NH₃⁹⁺ as an irregular cluster: a lower bound from the local energy, built term by term

An electron moves around these fixed nuclei, with positions (x, y, z) in bohr:
  1: charge 7 at (0, 0, 0)
  2: charge 1 at (0.16, −0.12, −0.09)
  3: charge 1 at (−0.08, −0.02, −0.15)
  4: charge 1 at (0.2, 0.06, −0.11)
E is the ground-state energy. In atomic units, without the constant repulsion between the nuclei, H = −∇²/2 + V, where V is the sum over the nuclei of −(charge)/(distance from the nucleus). Write Δ for ∇².
A variational calculation with many Gaussians gives E ≈ −37.615 (computed). The task is to prove a lower bound without a basis set.

Terms that are alike share a coefficient, and are written as sums:
  Σ is over all the nuclei
  Σ_A is over nucleus 1
  Σ_B is over nucleus 2
  Σ_C is over nucleus 3
  Σ_D is over nucleus 4
  Σ_K is over the pair (1, 3), 0.17 apart
  Σ_L is over the pair (1, 2), 0.22 apart
  Σ_M is over the pair (2, 4), 0.19 apart
  Σ_N is over the pair (1, 4), 0.24 apart
  Σ_O is over the pair (2, 3), 0.27 apart
  Σ_T is over the triple (1, 2, 3)
Inside a sum, a, b and d are the electron's distances from the first, second and third nucleus. So |∇a| = 1 and Δa = 2/a, and c = ∇a·∇b is the cosine of the angle between the directions to the two nuclei. Also r² = x² + y² + z².

The local energy of φ = exp(−S) is
  W = Hφ/φ = V + ΔS/2 − |∇S|²/2.
For any state ψ, integration by parts gives ⟨ψ|H − W|ψ⟩ = ∫|∇ψ − ψ∇φ/φ|²/2 ≥ 0, so E ≥ inf W (Barta's inequality). Here S must be finite inside the region. It may have cusps, but no kink across a surface, which would add a delta function to W. W is concave in the coefficients of S, so optimizing them is a convex problem with one constraint for each configuration, and only a few constraints are active. Adding a multiple of f to S changes W at the rate Δf/2 − ∇S·∇f. It can raise the best bound by at most its coefficient times the sum of these rates, weighted by the active constraints' Lagrange multipliers. Limits are for ε → 0⁺. Where W diverges, the constraint is that its leading coefficient is not negative, and the rates are those of that coefficient. The rates use the printed coefficients. Multipliers and optimized values are only computed. The multipliers add up to 1, apart from those where W diverges, and negligible ones are left out. “Proved” means that W ≥ the bound was verified for all configurations by interval arithmetic on boxes, with 1/r as a coordinate far away, and with each pole bounded through its coefficient. Proved bounds are rounded down, and the gaps and their percentages come from the bounds and E as printed.

Start with S = α Σ_A(a) + β Σ_B(a) + γ Σ_C(a) + δ Σ_D(a), a product of orbitals on all the nuclei. W's poles at the nuclei must not be negative, so α ≥ 7, β ≥ 1, γ ≥ 1 and δ ≥ 1. But far away all the ∇a are parallel, so |∇S|² tends to at least 100, and the best bound is only −50. S needs each cusp only near its own nucleus.

Each new term comes from a scan of simple ones, with additive constants sized from the variational calculation. Every candidate in turn is added, with all the coefficients roughly optimized, and one is picked by how close its bound comes to the computed E, with a penalty for a long formula. The other candidates shown are sampled afterwards, favouring those that gain, but leaving out any that beat it or nearly tie. Pairs of the candidates shown are tried too, though some may be skipped. A pair is kept only if it looks clearly better than those tried that include the term picked and have no tiny coefficient. The search also tries dropping a term that it added earlier, or changing any additive constant in it. These tries are reported only when they are adopted.

Round 1. About 380 candidates are tried for a term ηf, including these:
  f = Σ_O(ln(0.1 + ab)), Δf = Σ_O(2a/(b(0.1 + ab)) + 2b/(a(0.1 + ab)) + 2c/(0.1 + ab) − a²/(0.1 + ab)² − b²/(0.1 + ab)² − 2abc/(0.1 + ab)²).
  f = ln(Σ(1/(1 + a)²)), for which, with m for the sum, ∇m = Σ((−2/(1 + a)³)∇a), Δm = Σ(6/(1 + a)⁴ − 4/(a(1 + a)³)) and Δf = Δm/m − |∇m|²/m².
  f = Σ_O(ln(a + b)), Δf = Σ_O(2/(a(a + b)) + 2/(b(a + b)) − 2(1 + c)/(a + b)²).
  f = ln(10 Σ_A(exp(−8a)) + Σ_B(exp(−8a)) + Σ_C(exp(−8a)) + Σ_D(exp(−8a))).
  f = Σ_L(ln(0.03 + ab)), Δf = Σ_L(2a/(b(0.03 + ab)) + 2b/(a(0.03 + ab)) + 2c/(0.03 + ab) − a²/(0.03 + ab)² − b²/(0.03 + ab)² − 2abc/(0.03 + ab)²).
  f = ln(Σ_A(exp(−4a)) + 0.7 Σ_B(exp(−4a)) + Σ_C(exp(−4a)) + Σ_D(exp(−4a))).
  f = Σ_O((a − b)⁴), Δf = Σ_O(8(a − b)³/a − 8(a − b)³/b + 24(1 − c)(a − b)²).
With all the coefficients optimized again:
  f | best η | bound
  Σ_O(ln(0.1 + ab)) | 0.51 | −43.1
  ln(Σ(1/(1 + a)²)) | −2.5 | −40.8
  Σ_O(ln(a + b)) | 0.068 | −46.6
  ln(10 Σ_A(exp(−8a)) + Σ_B(exp(−8a)) + Σ_C(exp(−8a)) + Σ_D(exp(−8a))) | −0.44 | −38.8
  Σ_L(ln(0.03 + ab)) | 0.21 | −43.2
  ln(Σ_A(exp(−4a)) + 0.7 Σ_B(exp(−4a)) + Σ_C(exp(−4a)) + Σ_D(exp(−4a))) | −0.71 | −39.7
  Σ_O((a − b)⁴) | −6.5 | −44.3
Keep ln(10 Σ_A(exp(−8a)) + Σ_B(exp(−8a)) + Σ_C(exp(−8a)) + Σ_D(exp(−8a))), so that S = α Σ_A(a) + β Σ_B(a) + γ Σ_C(a) + δ Σ_D(a) + η ln(10 Σ_A(exp(−8a)) + Σ_B(exp(−8a)) + Σ_C(exp(−8a)) + Σ_D(exp(−8a))).
With η = −0.4, δ = 0.3, γ = 0.4, β = 0.33 and α = 4.04, E ≥ −38.89 is proved, which leaves a gap of 1.3 to the computed E.
At the optimum, the active constraints are:
  (1) (0.08, −0.033, −0.205), 0.16 from nucleus 2: multiplier 0.54
  (2) (−0.05, 0.01, 0.07), 0.087 from nucleus 1: multiplier 0.43
  (3) (0.19, −0.03, 0.04), 0.16 from nucleus 2: multiplier 0.03

Round 2. About 370 candidates are tried for a term ζf, including these:
  f = Σ_K(ln(a² + b²)), Δf = Σ_K(12/(a² + b²) − 4a²/(a² + b²)² − 4b²/(a² + b²)² − 8abc/(a² + b²)²).
  f = x²/(0.1 + r²), Δf = 2/(0.1 + r²) − 14x²/(0.1 + r²)² + 8r²x²/(0.1 + r²)³.
  f = Σ_L(b/(0.5 + a)), Δf = Σ_L(2/(b(0.5 + a)) − 2b/(a(0.5 + a)²) − 2c/(0.5 + a)² + 2b/(0.5 + a)³).
  f = Σ_O((a − b)²), Δf = Σ_O(12 − 4a/b − 4b/a − 4c).
With all the coefficients optimized again:
  f | rates at (1), (2), (3) | weighted sum | best ζ | bound
  Σ_K(ln(a² + b²)) | −25, −18, −35 | −22 | −0.0074 | −38.70
  x²/(0.1 + r²) | 3.6, 3.9, −17 | 3.1 | 0.0099 | −38.83
  Σ_L(b/(0.5 + a)) | 4.5, −11, 5.4 | −2.1 | −0.32 | −38.39
  Σ_O((a − b)²) | 2.5, 0.68, −1.7 | 1.6 | 0.045 | −38.79
Keep Σ_L(b/(0.5 + a)), so that S = α Σ_A(a) + β Σ_B(a) + γ Σ_C(a) + δ Σ_D(a) + η ln(10 Σ_A(exp(−8a)) + Σ_B(exp(−8a)) + Σ_C(exp(−8a)) + Σ_D(exp(−8a))) + ζ Σ_L(b/(0.5 + a)).
With ζ = −0.3, η = −0.33, δ = 0.3, γ = 0.42, β = 0.83 and α = 4.32, E ≥ −38.41 is proved, which leaves a gap of 0.80.
At the optimum, the active constraints are:
  (1) (−0.18, 0.03, −0.08), 0.13 from nucleus 3: multiplier 0.49
  (2) (0.16, −0.02, −0.03), 0.12 from nuclei 2 and 4: multiplier 0.26
  (3) (0.002, −0.022, 0.069), 0.072 from nucleus 1: multiplier 0.25

Round 3. About 370 candidates are tried for a term κf, including these:
  f = Σ_K(ab/(0.5 + a + b)), Δf = Σ_K(2a/(b(0.5 + a + b)) + 2b/(a(0.5 + a + b)) + 2c/(0.5 + a + b) − 2a(2 + c)/(0.5 + a + b)² − 2b(2 + c)/(0.5 + a + b)² + 4ab(1 + c)/(0.5 + a + b)³).
  f = Σ_L(ln(a² + b²)), Δf = Σ_L(12/(a² + b²) − 4a²/(a² + b²)² − 4b²/(a² + b²)² − 8abc/(a² + b²)²).
  f = Σ_N(ln(a + b)), Δf = Σ_N(2/(a(a + b)) + 2/(b(a + b)) − 2(1 + c)/(a + b)²).
  f = Σ_M((a − b)²/(a + b)²), Δf = Σ_M(4(a − b)/(a(a + b)²) − 4(a − b)/(b(a + b)²) + 4(1 − c)/(a + b)² − 4(a − b)²/(a(a + b)³) − 4(a − b)²/(b(a + b)³) + 12(1 + c)(a − b)²/(a + b)⁴).
  f = Σ_N(b/(0.5 + a)), Δf = Σ_N(2/(b(0.5 + a)) − 2b/(a(0.5 + a)²) − 2c/(0.5 + a)² + 2b/(0.5 + a)³).
  f = Σ_T(ln(a + b + d)).
With all the coefficients optimized again:
  f | rates at (1), (2), (3) | weighted sum | best κ | bound
  Σ_K(ab/(0.5 + a + b)) | 0.22, −0.18, 1.7 | 0.49 | 0.68 | −38.15
  Σ_L(ln(a² + b²)) | −33.9, 59.5, 4.54 | −0.006 | no gain (meaning under about 1% of what is left to gain)
  Σ_N(ln(a + b)) | −18, 27, −2.3 | −2.4 | −0.013 | −38.37
  Σ_M((a − b)²/(a + b)²) | 0.44, 44, 1.5 | 12 | 0.0039 | −38.37
  Σ_N(b/(0.5 + a)) | −4.83, 16.8, −9.11 | −0.28 | −0.077 | −38.38
  Σ_T(ln(a + b + d)) | −15, 4.8, −5.2 | −7.4 | −0.038 | −38.19
Keep Σ_K(ab/(0.5 + a + b)), so that S = α Σ_A(a) + β Σ_B(a) + γ Σ_C(a) + δ Σ_D(a) + η ln(10 Σ_A(exp(−8a)) + Σ_B(exp(−8a)) + Σ_C(exp(−8a)) + Σ_D(exp(−8a))) + ζ Σ_L(b/(0.5 + a)) + κ Σ_K(ab/(0.5 + a + b)).
With κ = 0.7, ζ = −0.34, η = −0.3, δ = 0.31, γ = 0.34, β = 0.904 and α = 4.33, E ≥ −38.17 is proved, which leaves a gap of 0.56.
At the optimum, the active constraints are:
  (1) (0.18, −0.01, −0.04), 0.10 from nucleus 4: multiplier 0.26
  (2) (−0.23, 0.13, 0.09), 0.28 from nucleus 1: multiplier 0.26
  (3) (−0.13, 0, −0.04), 0.12 from nucleus 3: multiplier 0.23
  (4) (−0.036, −0.044, 0.039), 0.069 from nucleus 1: multiplier 0.22
  (5) (0.09, −0.08, −0.04), 0.095 from nucleus 2: multiplier 0.03

Round 4. About 360 candidates are tried for a term νf, including these:
  f = Σ_N(ln(0.1 + ab)), Δf = Σ_N(2a/(b(0.1 + ab)) + 2b/(a(0.1 + ab)) + 2c/(0.1 + ab) − a²/(0.1 + ab)² − b²/(0.1 + ab)² − 2abc/(0.1 + ab)²).
  f = ln(Σ(exp(−4a))), for which, with m for the sum, ∇m = Σ((−4 exp(−4a))∇a), Δm = Σ((16 − 8/a) exp(−4a)) and Δf = Δm/m − |∇m|²/m².
  f = ln(Σ(1/(0.1 + a)²)), for which, with m for the sum, ∇m = Σ((−2/(0.1 + a)³)∇a), Δm = Σ(6/(0.1 + a)⁴ − 4/(a(0.1 + a)³)) and Δf = Δm/m − |∇m|²/m².
  f = Σ_N((a − b)²), Δf = Σ_N(12 − 4a/b − 4b/a − 4c).
  f = x/√(0.01 + r²), Δf = 3r²x/((0.01 + r²)²√(0.01 + r²)) − 5x/((0.01 + r²)√(0.01 + r²)).
  f = Σ_A(a²/(0.2 + a)), Δf = Σ_A(6/(0.2 + a) − 6a/(0.2 + a)² + 2a²/(0.2 + a)³).
  f = Σ_A(a²/(0.5 + a)), Δf = Σ_A(6/(0.5 + a) − 6a/(0.5 + a)² + 2a²/(0.5 + a)³).
With all the coefficients optimized again:
  f | rates at (1), (2), (3), (4), (5) | weighted sum | best ν | bound
  Σ_N(ln(0.1 + ab)) | 13, −18, −3.2, 18, 5.7 | 2.1 | 0.080 | −38.05
  ln(Σ(exp(−4a))) | −14.9, 20.3, −1.20, −6.50, −20.2 | −0.91 | −0.049 | −38.10
  ln(Σ(1/(0.1 + a)²)) | −13, 28, 11, −8.3, −21 | 4.0 | 0.0035 | −38.14
  Σ_N((a − b)²) | 0.52, −0.30, −1.3, −4.7, 2.6 | −1.2 | −0.20 | −37.99
  x/√(0.01 + r²) | −34, 13, 58, 64, −44 | 21 | 0.0079 | −38.07
  Σ_A(a²/(0.2 + a)) | −0.11, −3.5, 0.96, 5.1, 2.2 | 0.47 | 0.11 | −38.12
  Σ_A(a²/(0.5 + a)) | 0.26, −2.2, 0.91, 2.9, 1.6 | 0.39 | 0.13 | −38.12
Keep Σ_N((a − b)²), so that S = α Σ_A(a) + β Σ_B(a) + γ Σ_C(a) + δ Σ_D(a) + η ln(10 Σ_A(exp(−8a)) + Σ_B(exp(−8a)) + Σ_C(exp(−8a)) + Σ_D(exp(−8a))) + ζ Σ_L(b/(0.5 + a)) + κ Σ_K(ab/(0.5 + a + b)) + ν Σ_N((a − b)²).
With ν = −0.2, κ = 0.9, ζ = −0.33, η = −0.23, δ = 0.342, γ = 0.352, β = 0.923 and α = 4.714, E ≥ −38 is proved, which leaves a gap of 0.39.
At the optimum, the active constraints are:
  (1) (−0.042, 0.107, 0.109), 0.16 from nucleus 1: multiplier 0.59
  (2) (−0.076, 0.001, −0.084), 0.069 from nucleus 3: multiplier 0.13
  (3) (0.2, −0.03, −0.06), 0.10 from nuclei 2 and 4: multiplier 0.13
  (4) (0.028, −0.049, 0.009), 0.057 from nucleus 1: multiplier 0.08
  (5) (0.12, −0.07, −0.04), 0.081 from nucleus 2: multiplier 0.07

Round 5. About 360 candidates are tried for a term τf, including these:
  f = xy/√(0.01 + r²), Δf = 3r²xy/((0.01 + r²)²√(0.01 + r²)) − 7xy/((0.01 + r²)√(0.01 + r²)).
  f = Σ_N(ln(a + b)).
  f = z/√(0.1 + r²), Δf = 3r²z/((0.1 + r²)²√(0.1 + r²)) − 5z/((0.1 + r²)√(0.1 + r²)).
  f = Σ_L((a − b)⁴), Δf = Σ_L(8(a − b)³/a − 8(a − b)³/b + 24(1 − c)(a − b)²).
  f = Σ_L(a/(0.5 + b)), Δf = Σ_L(2/(a(0.5 + b)) − 2a/(b(0.5 + b)²) − 2c/(0.5 + b)² + 2a/(0.5 + b)³).
With all the coefficients optimized again:
  f | rates at (1), (2), (3), (4), (5) | weighted sum | best τ | bound
  xy/√(0.01 + r²) | 3.3, 0.28, 2.0, 5.2, 6.7 | 3.1 | 0.0077 | −37.98
  Σ_N(ln(a + b)) | −18, −6.7, 14, 33, 14 | −6.1 | −0.021 | −37.93
  z/√(0.1 + r²) | −18, 16, 3.4, −6.3, 4.0 | −8.3 | −0.013 | −37.92
  Σ_L((a − b)⁴) | −0.081, 0.071, 0.066, 0.28, 0.073 | −0.0025 | no gain
  Σ_L(a/(0.5 + b)) | −2.1, 2.4, −7.5, 16, −2.8 | −0.82 | −0.18 | −37.93
Keep z/√(0.1 + r²), so that S = α Σ_A(a) + β Σ_B(a) + γ Σ_C(a) + δ Σ_D(a) + η ln(10 Σ_A(exp(−8a)) + Σ_B(exp(−8a)) + Σ_C(exp(−8a)) + Σ_D(exp(−8a))) + ζ Σ_L(b/(0.5 + a)) + κ Σ_K(ab/(0.5 + a + b)) + ν Σ_N((a − b)²) + τz/√(0.1 + r²).
With τ = −0.013, ν = −0.23, κ = 0.88, ζ = −0.3, η = −0.227, δ = 0.366, γ = 0.38, β = 0.876 and α = 4.732, E ≥ −37.94 is proved, which leaves a gap of 0.33.
At the optimum, the active constraints with the largest multipliers are:
  (1) (−0.05, 0.12, 0.04), 0.14 from nucleus 1: multiplier 0.27
  (2) (−0.09, 0.19, 0.02), 0.21 from nucleus 1: multiplier 0.17
  (3) (−0.09, 0.06, −0.06), 0.12 from nuclei 1 and 3: multiplier 0.14
  (4) (0.22, −0.05, −0.09), 0.092 from nucleus 2: multiplier 0.11

Round 6. About 350 candidates are tried for a term ξf, including these:
  f = 1/Σ(a), for which, with m for the sum, ∇m = Σ((1)∇a), Δm = Σ(2/a) and Δf = 2|∇m|²/m³ − Δm/m².
  f = Σ_M(1/(0.1 + ab)), Δf = Σ_M(−2a/(b(0.1 + ab)²) − 2b/(a(0.1 + ab)²) − 2c/(0.1 + ab)² + 2a²/(0.1 + ab)³ + 2b²/(0.1 + ab)³ + 4abc/(0.1 + ab)³).
  f = y/(0.1 + r²), Δf = 8r²y/(0.1 + r²)³ − 10y/(0.1 + r²)².
  f = ln(Σ_A(exp(−15a)) + Σ_B(exp(−15a)) + Σ_C(exp(−15a)) + 0.03 Σ_D(exp(−15a))).
  f = ln(Σ_A(exp(−4a)) + Σ_B(exp(−4a)) + 5 Σ_C(exp(−4a)) + Σ_D(exp(−4a))).
  f = y/√(0.1 + r²), Δf = 3r²y/((0.1 + r²)²√(0.1 + r²)) − 5y/((0.1 + r²)√(0.1 + r²)).
  f = Σ_A(ln(0.1 + a²)), Δf = Σ_A(6/(0.1 + a²) − 4a²/(0.1 + a²)²).
With all the coefficients optimized again:
  f | best ξ | bound
  1/Σ(a) | 0.0022 | −37.92
  Σ_M(1/(0.1 + ab)) | 0.00067 | −37.92
  y/(0.1 + r²) | −0.0059 | −37.87
  ln(Σ_A(exp(−15a)) + Σ_B(exp(−15a)) + Σ_C(exp(−15a)) + 0.03 Σ_D(exp(−15a))) | −0.0018 | −37.92
  ln(Σ_A(exp(−4a)) + Σ_B(exp(−4a)) + 5 Σ_C(exp(−4a)) + Σ_D(exp(−4a))) | no gain
  y/√(0.1 + r²) | −0.023 | −37.85
  Σ_A(ln(0.1 + a²)) | 0.0090 | −37.91
Keep y/√(0.1 + r²), so that S = α Σ_A(a) + β Σ_B(a) + γ Σ_C(a) + δ Σ_D(a) + η ln(10 Σ_A(exp(−8a)) + Σ_B(exp(−8a)) + Σ_C(exp(−8a)) + Σ_D(exp(−8a))) + ζ Σ_L(b/(0.5 + a)) + κ Σ_K(ab/(0.5 + a + b)) + ν Σ_N((a − b)²) + τz/√(0.1 + r²) + ξy/√(0.1 + r²).
With ξ = −0.02, τ = −0.02, ν = −0.33, κ = 0.88, ζ = −0.25, η = −0.23, δ = 0.35, γ = 0.397, β = 0.853 and α = 4.707, E ≥ −37.86 is proved, which leaves a gap of 0.25.

In all, S = 4.707 Σ_A(a) + 0.853 Σ_B(a) + 0.397 Σ_C(a) + 0.35 Σ_D(a) − 0.23 ln(10 Σ_A(exp(−8a)) + Σ_B(exp(−8a)) + Σ_C(exp(−8a)) + Σ_D(exp(−8a))) − 0.25 Σ_L(b/(0.5 + a)) + 0.88 Σ_K(ab/(0.5 + a + b)) − 0.33 Σ_N((a − b)²) − 0.02z/√(0.1 + r²) − 0.02y/√(0.1 + r²)
gives E ≥ −37.86. The gap is 0.65% of the binding energy, −E.